The third D level of three bosons on a centre of charge 18, by projecting the repulsion

Three identical spinless bosons of unit mass and charge −1 move around a fixed charge Z = 18. In the continuum and in atomic units, H = Σᵢ(pᵢ²/2 − 18/rᵢ) + Σᵢ<ⱼ 1/rᵢⱼ. The sector D has L = 2 and even parity, with multiplets at E₁ ≤ E₂ ≤ …. Enclose E₃.

Bounds and ranges are rounded outwards (lower ends down, upper ends up), with the blocks' levels rounded down. The shares kept and each step's gap come from the printed numbers.

Without repulsion the orbitals lie at −162/n², and D begins with 1s²3d at −342; 1s²4d at −334.125; 1s²5d at −330.48; 1s²6d at −328.5. So E₃ ≥ −330.48. As Z → ∞ the third level becomes 1s²5d. The hydrogenic Slater integrals of 1s²5d, in units of Z, are F⁰ = 5/8 for 1s²; F⁰ = 402821/10077696, G² = 99875/272097792 for 1s5d.

For a projector P on pair functions, Cauchy–Schwarz gives 1/r₁₂ ≥ P(P r₁₂ P)⁻¹P (Bazley). With a single function this replaces ⟨1/r₁₂⟩ by 1/⟨r₁₂⟩. At Z = 18 the three pairs of 1s²5d D are:
pair | number | ⟨1/r₁₂⟩ | ⟨r₁₂⟩ | share kept
1s² S | 1 | F⁰ = 11.25 | 0.1215 | 73%
1s5d D | 2 | F⁰ + G²/5 = 0.7208 | 1.919 | 72%
Summed over pairs, that keeps 9.27 of a repulsion of 12.7.

Let P cover all pairs from 1s, 3d–5d, so that a boson outside this set feels no repulsion. Lower all omitted orbitals of each l to the first of them, written for instance ≥6d (Fox). This comparison Hamiltonian splits into blocks. The inner block, with all three in the set, has 35 states, starting at −330.214, −323.962 and −321.075. The others have infinitely degenerate levels. Here are the lowest few, one for each symmetry of the core, which is named by its largest component:
1s² S + ≥6d: −315.772 − 162/36 ≥ −320.272
1s + ≥2p, ≥2p: −162.000 − 162/4 − 162/4 ≥ −243.000
No such block undercuts −321.075, so E₃ ≥ −321.075.

Next we add hydrogenic shells or compact orbitals r^(l+j) exp(−36r), j = 0, 1, …, whose one-boson levels are also replaced by lower bounds. Compact (1,1) means one s and one p in all. At each step E₃ lies above the lesser of the two block columns, and below full CI in the same orbitals, all verified in interval arithmetic. Gaps are relative to 12.480, the best CI energy's rise above −330.48, and times leave out the integrals and the other moves.
step | added | states | inner block's third level | lowest other block | CI | gap | seconds | other moves tried, and their gaps
1 | 1s, 3d–5d | 35 | −321.075 | S + ≥6d at −320.272 | −317.563 | 28% | 0.08 | –
2 | compact (1,1) | 55 | −319.028 | S + ≥6d at −318.224 | −317.629 | 11% | 0.04 | 6d: 26%
3 | compact (2,2,1) | 151 | −318.599 | S + ≥6d at −317.797 | −317.696 | 7.2% | 0.07 | 6d: 9.0%
4 | 6d | 234 | −318.548 | S + ≥7d at −316.604 | −317.927 | 5.0% | 0.1 | compact (3,3,2,1): 6.0%; 4f: 7.2%
5 | compact (3,3,2,1) | 542 | −318.419 | S + ≥7d at −316.482 | −317.947 | 3.8% | 0.2 | 7d: 4.6%; 4f: 5.0%
6 | compact (5,4,3,2) | 1176 | −318.349 | S + ≥7d at −316.423 | −317.954 | 3.2% | 0.2 | 7d: 3.4%; 4f: 3.8%
7 | compact (7,6,5,4,3) | 4597 | −318.257 | S + ≥7d at −316.359 | −317.965 | 2.3% | 0.5 | 7d: 2.8%; 4f: 3.2%
8 | 7d | 5254 | −318.237 | S + ≥8d at −315.584 | −317.987 | 2.0% | 0.9 | 4f: 2.3%
9 | 8d | 5979 | −318.228 | S + ≥9d at −315.052 | −317.995 | 1.9% | 0.9 | 4f: 2.0%
10 | 9d | 6777 | −318.222 | S + ≥10d at −314.672 | −318.000 | 1.8% | 0.7 | 4f: 1.9%
Thus −318.222 ≤ E₃ ≤ −318.000, from step 10.

These diagnostics are uncertified, and use unrounded values. The last CI state's repulsion of 12.2 comes mainly from the pair symmetries below. The fourth column is the share that the projection misses in each step's own CI state. The last is how far the third inner level, whichever state that then is, falls if this symmetry's repulsion is dropped.
symmetry | pairs | repulsion | missed at steps 1–10 | fall
S | 1.00 | 10.9 | 27%, 6.6%, 3.3%, 3.3%, 2.4%, 1.9%, 1.3%, 1.3%, 1.3%, 1.3% | 10.9
D | 2.00 | 1.31 | 28%, 28%, 25%, 11%, 9.1%, 6.7%, 3.2%, 2.3%, 2.0%, 1.8% | 1.31
In all 0.17 is missed, 86% of it in S pairs, against a last gap of 0.222. Traces aside, the CI state (in brackets, the inner block's) has 2.000 (2.000) s and 1.000 (1.000) d bosons, and in unscreened orbitals it includes 85.8% (89.6%) 1s²5d, 9.3% (6.1%) 1s²6d, 3.2% (2.6%) 1s²4d and 0.83% (0.46%) 1s²7d.

The D continuum starts at the lowest S level of two bosons, which a separate calculation puts in [−312.91, −312.90]. So E₃ is bound by 5.09 to 5.33. Step 10's other eigenvalues put E₁ in [−327.325, −327.112] and E₂ in [−321.102, −320.883]. With the inner block's next level in place of its third, the lower bound on E₄ first clears −318.000 at step 3, with −317.797, and reaches −316.656 at step 10, which proves E₄ − E₃ ≥ 1.344.

Beyond first order, Δ = E₃ + (51/50)Z² − 0.70509Z lies in [−0.434, −0.211]. Projection and CI at other charges give:
Z = 6 (1s, 3d–8d + 25 compact): E₃ in [−32.769, −32.724], Δ in [−0.280, −0.234]
Z = 10 (1s, 3d–8d + 25 compact): E₃ in [−95.278, −95.174], Δ in [−0.329, −0.224]